One electron on the bare nuclei of C₂H₆SSi (SMILES C=C([SiH3])S)

The 10 nuclei of C₂H₆SSi are fixed by this idealized Z-matrix, in bohr and degrees:
C1
C2 C1 2.55
Si3 C2 3.5 C1 124
S4 C2 3.3 C1 121 Si3 180
H5 C1 2.05 C2 122 Si3 180
H6 C1 2.05 C2 122 Si3 0
H7 Si3 2.8 C2 111 C1 120
H8 Si3 2.8 C2 110 C1 0
H9 Si3 2.8 C2 111 C1 −120
H10 S4 2.55 C2 100 C1 0
One nonrelativistic electron in ℝ³ has H = −½Δ − Σ Zᵢ/rᵢ in atomic units. We enclose the deepest levels of this ion, C₂H₆SSi⁴⁷⁺.

Bounds are rounded outwards (lower ones down, upper ones up). Percentages come from the printed numbers.

Near a nucleus Z, the other 9 attract by Φ + U₁ + U₂ + …, where the multipole Uₗ has the angular mean square (Mₗrˡ)²/(2l+1), so M₁ is the field. Its 1s level should be near e = −Z²/2 − Φ. Distances are shown rounded, but all sums use them unrounded.
Si3: Φ = 6/5.36 + 6/3.5 + 16/5.74 + 1/7.27 + 1/5.71 + 3×1/2.8 + 1/7.72 ≈ 7.137, so e ≈ −105.137. The fields, 0.49 from C2, 0.49 from S4, 0.21 from C1, 0.13 from H7 and 5 more, combine to M₁ = 1.03; M₂ = 0.188 and M₃ = 0.076.
S4: Φ = 6/5.10 + 6/3.3 + 14/5.74 + 1/5.45 + 1/7.02 + 2×1/6.54 + 1/8.12 + 1/2.55 ≈ 6.581, so e ≈ −134.581. The fields, 0.55 from C2, 0.43 from Si3, 0.23 from C1, 0.15 from H10 and 5 more, combine to M₁ = 1.17; M₂ = 0.238 and M₃ = 0.067.

Cutting space into disjoint balls and their exterior, with Neumann conditions, lowers every level. For a nucleus alone in a ball of radius d, the slopes of hydrogen's regular s and p solutions at Zd give floors, in units of Z²: S (d = 0.9) has its first two levels above −0.501×256 and −0.127×256; Si (d = 1) has its first two levels above −0.501×196 and −0.127×196; C (d = 0.7) has no level under −0.522×36; H (d = 0.6) has no level under −2.557. In S4's ball the others attract by at most Σ Z/(distance − 0.9) ≈ 6/4.20 + 6/2.4 + 14/4.84 + 1/4.55 + 1/6.12 + 2×1/5.64 + 1/7.22 + 1/1.65, which rounds up to 8.4. The exterior's potential is harmonic, so it is lowest on some ball's surface. For each ball, here are that attraction, the floors under its first two levels, and the floor under the potential on its surface.
ball | others | first | second | surface
C1 | 12.1 | −30.9 | – | −20.7
C2 | 16.0 | −34.8 | – | −24.6
Si3 | 9.4 | −107.6 | −34.3 | −23.4
S4 | 8.4 | −136.7 | −41.0 | −26.2
H10 (the worst H) | 13.9 | −16.5 | – | −15.6
So at most 2 levels lie under ρ = −41, set by S4's second level, and the ground energy is at least −136.7, against −1152 for the united atom. The balls tried give no ρ a full hartree above the 1s levels of C, so those aren't enclosed.

With that count, Temple's lower bound lies about σ²/(−41 − e) under the energy of a trial function with variance σ². A plain 1s has σ² ≈ M₁²/Z² + 9M₂²/2Z⁴ + 45M₃²/Z⁶. The factor 1 + Σ Uₗ(1/(lZ²) + r/((l+1)Z)), over l ≤ L, cancels those multipoles and gains about 9M₁²/4Z⁴ + 15M₂²/2Z⁶ + 525M₃²/8Z⁸.
Si3: σ² ≈ 1.03²/196 + 0.188²/8537 + 0.076²/167323 ≈ 0.0054, and with every remainder bounded it is at most 0.0055, costing 0.0055/64.1 = 8.6×10⁻⁵. Polarizing gains 6.2×10⁻⁵ + 3.5×10⁻⁸ + 2.6×10⁻¹⁰, and leaves σ² ≤ 4.7×10⁻⁶, 6.6×10⁻⁸, 2.8×10⁻⁸ for L = 1, 2, 3.
S4: σ² ≈ 1.17²/256 + 0.238²/14564 + 0.067²/372827 ≈ 0.0054, and with every remainder bounded it is at most 0.0054, costing 0.0054/93.6 = 5.8×10⁻⁵. Polarizing gains 4.7×10⁻⁵ + 2.5×10⁻⁸ + 6.9×10⁻¹¹, and leaves σ² ≤ 4.3×10⁻⁶, 3.0×10⁻⁸, 1.7×10⁻⁸ for L = 1, 2, 3.

Lehmann's method treats the 2 functions together: if (H−λ)(H−ρ) is negative on the span of m of them, m levels lie between λ and ρ. Terms between sites are bounded by Cauchy–Schwarz. This and Ritz's upper bounds take 0.2 s of interval arithmetic. The table has each level's enclosure without polarization, its widths before rounding as L grows, and the best enclosure.
level | near | L=0 | widths at L=1, 2, 3 | best | width/Φ
1 | S4 | [−134.581536, −134.581477] | 5×10⁻⁸, 3×10⁻¹⁰, 2×10⁻¹⁰ | [−134.581525105, −134.581525104] | 2×10⁻⁸%
2 | Si3 | [−105.136678, −105.136593] | 7×10⁻⁸, 1×10⁻⁹, 4×10⁻¹⁰ | [−105.136655285, −105.136655284] | 1×10⁻⁸%

To more digits Si3's e is in [−105.1365933, −105.1365932], so level 2 lies between 6.19×10⁻⁵ and 6.21×10⁻⁵ below it. The balls' −136.7 was 1.6% too low.